A moment bootstrap for the Kondo–Heisenberg model on the triangular lattice at n = 1/2

Spin-½ electrons move on an infinite two-dimensional lattice. Each site i also has a localized spin ½, labelled i′. The bond vectors, in the lattice basis, are (1,0), (0,1), (1,1). Each site has six bonds.

  H = Σ_bonds [−t T_ij + J′ S_i′·S_j′] + Σ_sites J_K S_i·S_i′,

with T_ij = Σ_σ (c†_iσ c_jσ + h.c.), n_i = n_i↑ + n_i↓ and S_i the spin at i. Here t = 1, J′ = 1 and J_K = 2. There are n = 1/2 electrons per site, and e is the ground-state energy per site. Which families of operators raise the lower bound on e most?

Bounds on e are rounded outwards (lower ones down, upper ones up). Gaps and percentages come from the rounded bounds.

For any operators O_a, the matrix ⟨O_a† O_b⟩ is positive semidefinite. The expectation values (moments) of a ground state averaged over the symmetries of H obey this. So the least energy of all symmetric moments that do, and that have the given density, is a lower bound, which a sum of squares certifies. Sites are named by position, so 10 is the site at (1,0). The equation of motion
  [c↑(11), H] = −[c↑(00) + c↑(01) + c↑(10) + c↑(12) + c↑(21) + c↑(22)] + (S(11′)·σ c(11))↑
suggests which O to try, with σ the Pauli matrices.

Positive density matrices on single bonds, kept throughout, give e ≥ −5.2734. At that optimum the amplitudes g = ⟨c†_i↑ c_j↑⟩ around the unprimed orbital of a site have Σg² = 6 × 0.2485² ≈ 0.371, above Pauli's limit ⟨n↑⟩(1 − ⟨n↑⟩) = 0.250 × 0.750 ≈ 0.188. Operators are taken from windows: those of radius 0 to 3, counted in bonds, around the sites 00 01 hold 2, 10, 24 and 44 sites. Taking as O every c_i and c†_i in the largest window gives −4.2770. That optimum has Σg² = 6 × 0.157² ≈ 0.148. The orbital is empty, spin up, spin down or doubly occupied with probabilities 0.532, 0.218, 0.218 and 0.032, for which Cauchy–Schwarz allows 0.218(√0.532 + √0.032)² ≈ 0.180. Adding b_iσ = (2n_i,−σ − 1)c_iσ and S_i′ c_i gives −3.9367. With windows of radius 0, 1, 2 and 3 this bound is −5.2734, −4.0739, −3.9731 and −3.9367.

Upper bounds come from trial states. Uncorrelated sites, filled at random so as to minimize just the on-site terms, have energy −0.75. A Fermi sea among frozen local spins (hardly any net spin) gives e ≤ −2.2315. Separate strips holding 11/15 of the bonds, in matrix-product states of bond dimension 50, give e ≤ −2.0212. A gap is the distance from a lower bound to −2.2315, relative to the energy −0.75 + 2.2315 = 1.4815 gained over the uncorrelated sites.

Each round now tries every remaining family and keeps the best. One-site operators fill the window of radius 1, and the others that of radius 0, which has 1 bond. Here a pair i, j is a bond; ñ_i = n_i − 1. Adjoints and all spin components are included, and an index may be primed. A ground state also has ⟨[H, O]⟩ = 0, which is tried for number-conserving O of low degree whose equation needs no new moments. Each entry is the rise of the rounded lower bound, in percent of the distance 1.7052 from −3.9367 to the upper bound, and 0 stands for anything under 0.05.
family | new moments at first | round 1 | round 2 | round 3
{n_i, n_i², S_i S_i′, S_i, c†_i c_j} | 61 | 49.7 | kept | kept
{c_i c_i, c_i c_j} | 7 | 0 | 0 | 0
ñ_i c_j | 72 | 0 | 0 | 0
S_i c_j | 192 | 2.6 | 0.2 | 0.5
c†_i c_j c_j | 72 | 0 | 0 | 0
S_i S_j | 0 | 0 | 11.1 | kept
{c†_i b_j, b†_i b_j} | 0 | 0 | 0 | 0
S_i b_j | 192 | 0.2 | 0 | 0.1
ñ_i b_j | 72 | 0.1 | 0 | 0
⟨[H, O]⟩ = 0 | 0 | no equations | no equations | no equations
Once {n_i, n_i², S_i S_i′, S_i, c†_i c_j} is in, the gain from S_i S_j grows from 0% to 11.1%. Most of what S_i c_j offered in round 1 is also supplied by {n_i, n_i², S_i S_i′, S_i, c†_i c_j}.

In the ladder each row adds to those above it. The last columns are some uncertified means at one optimum. Sums and limits use their unrounded values.
added | moments | largest matrix | seconds for this solve alone | lower bound | gap | S_i·S_i′ | T_ij | S_i′·S_j′ | Σg² | its Cauchy–Schwarz limit
bonds only | 36 | 10 | <0.1 | −5.2734 | 205% | −0.025 | 0.994 | −0.747 | 0.371 | 0.165
c_i | 54 | 44 | <0.1 | −4.2770 | 138% | −0.147 | 0.629 | −0.699 | 0.148 | 0.180
{b_i, S_i′ c_i} | 162 | 132 | 0.9 | −3.9367 | 115% | −0.043 | 0.619 | −0.665 | 0.144 | 0.187
{n_i, n_i², S_i S_i′, S_i, c†_i c_j} | 223 | 132 | 1 | −3.0900 | 58% | −0.090 | 0.611 | −0.359 | 0.140 | 0.187
S_i S_j | 276 | 132 | 1 | −2.9005 | 45% | −0.124 | 0.597 | −0.288 | 0.133 | 0.185
S_i c_j | 462 | 136 | 1 | −2.8922 | 45% | −0.116 | 0.599 | −0.288 | 0.134 | 0.186
all the others at once | 885 | 146 | 3 | −2.8907 | 44% | −0.114 | 0.599 | −0.288 | 0.135 | 0.186
A spin with six neighbours has Σ_j S_i·S_j ≥ −2. In the row '{b_i, S_i′ c_i}', the unprimed orbital of a site holds a spin with probability 0.380, which allows −0.760, yet the sum is −0.971. The later rows respect this to 0.01 on that orbital.

From the bound −2.8922 after round 3, leaving out {n_i, n_i², S_i S_i′, S_i, c†_i c_j} costs 1.0004; c_i costs 0.7178; {b_i, S_i′ c_i} costs 0.2266; S_i S_j costs 0.1942; S_i c_j costs 0.0083.

The gap 0.6592 of the best bound splits among the terms of H by the difference of their uncertified means:
term | coefficient per site | mean in the bound | in the best trial state | part of the gap
S_i·S_i′ | 2 | −0.1144 | −0.0258 | 0.177
T_ij | −3 | 0.5994 | 0.6016 | −0.007
S_i′·S_j′ | 3 | −0.2879 | −0.1250 | 0.489

Result: −2.8907 ≤ e ≤ −2.2315, a gap of 44%.